One hole at infinite repulsion on a graph of six sites and eight bonds

Five electrons, at most one to a site, move with the hopping T for each spin, whose one-particle matrix is also called T. For this Hamiltonian H, enclose the lowest eigenvalue E₀, and compare it with the fully polarized states, for
  (a) T = (c₁†c₂ + c₁†c₃ + c₂†c₃ + c₂†c₄ + c₃†c₅ + c₄†c₅ + c₄†c₆ + c₅†c₆ + h.c.)
  (b) T = (c₁†c₂ + c₁†c₃ + c₂†c₃ + 3c₂†c₄ + 3c₃†c₅ + c₄†c₅ + c₄†c₆ + c₅†c₆ + h.c.)
  (c) T = (2c₁†c₂ + 2c₁†c₃ + c₂†c₃ + 2c₂†c₄ + 2c₃†c₅ + c₄†c₅ + 2c₄†c₆ + 2c₅†c₆ + h.c.)
  (d) T = (3c₁†c₂ + 2c₁†c₃ + 2c₂†c₃ + 2c₂†c₄ + c₃†c₅ + 2c₄†c₅ + 3c₄†c₆ + 2c₅†c₆ + h.c.)

Bounds are rounded outwards (lower ones down, upper ones up). Percentages come from the rounded numbers as printed.

(a) Split a state by the hole's site. Each hop maps one part unitarily onto another, so by Cauchy–Schwarz the energy is at least that of one particle whose amplitudes are the parts' norms, with every hopping negative (Nagaoka). For a positive vector, the least ratio of image to vector bounds that matrix from below. The negative hoppings map (11, 15, 15, 15, 15, 11) to (−30, −41, −41, −41, −41, −30), so E₀ ≥ −41/15 ≥ −2.7334.

Among polarized electrons the hole moves with −T. Here −T already has only negative hoppings, so a polarized state is a ground state. The amplitudes (3, 4, 4, 4, 4, 3) go to (−8, −11, −11, −11, −11, −8), and ⟨H⟩ = −224/82 = −112/41 ≤ −2.7317.

Hence −2.7334 ≤ E₀ ≤ −2.7317, a gap of 0.062% of the trial energy's depth below the spectrum's mean (at 0). Numerically (uncertified) E₀ ≈ −2.73205, so the lower bound has 79% of the slack.

(b) The negative hoppings map (9, 20, 20, 20, 20, 9) to (−40, −89, −89, −89, −89, −40), so E₀ ≥ −4.45.

Here −T already has only negative hoppings, so a polarized state is a ground state. The amplitudes (3, 7, 7, 7, 7, 3) go to (−14, −31, −31, −31, −31, −14), and ⟨H⟩ = −952/214 = −476/107 ≤ −4.4485.

Hence −4.45 ≤ E₀ ≤ −4.4485, a gap of 0.034% of the trial energy's depth below the spectrum's mean (at 0). Numerically E₀ ≈ −4.44949, so the upper bound has 66% of the slack.

(c) The negative hoppings map (17, 20, 20, 20, 20, 17) to (−80, −94, −94, −94, −94, −80), so E₀ ≥ −80/17 ≥ −4.7059.

Here −T already has only negative hoppings, so a polarized state is a ground state. The amplitudes (5, 6, 6, 6, 6, 5) go to (−24, −28, −28, −28, −28, −24), and ⟨H⟩ = −912/194 = −456/97 ≤ −4.7010.

Hence −4.7059 ≤ E₀ ≤ −4.7010, a gap of 0.10% of the trial energy's depth below the spectrum's mean (at 0). Numerically E₀ ≈ −4.70156, so the lower bound has 89% of the slack.

(d) The negative hoppings map (18, 23, 17, 23, 17, 18) to (−103, −134, −99, −134, −99, −103), so E₀ ≥ −134/23 ≥ −5.8261.

Here −T already has only negative hoppings, so a polarized state is a ground state. The amplitudes (3, 4, 3, 4, 3, 3) go to (−18, −23, −17, −23, −17, −18), and ⟨H⟩ = −394/68 = −197/34 ≤ −5.7941.

Hence −5.8261 ≤ E₀ ≤ −5.7941, a gap of 0.55% of the trial energy's depth below the spectrum's mean (at 0). Numerically E₀ ≈ −5.7962, so the lower bound has 93% of the slack.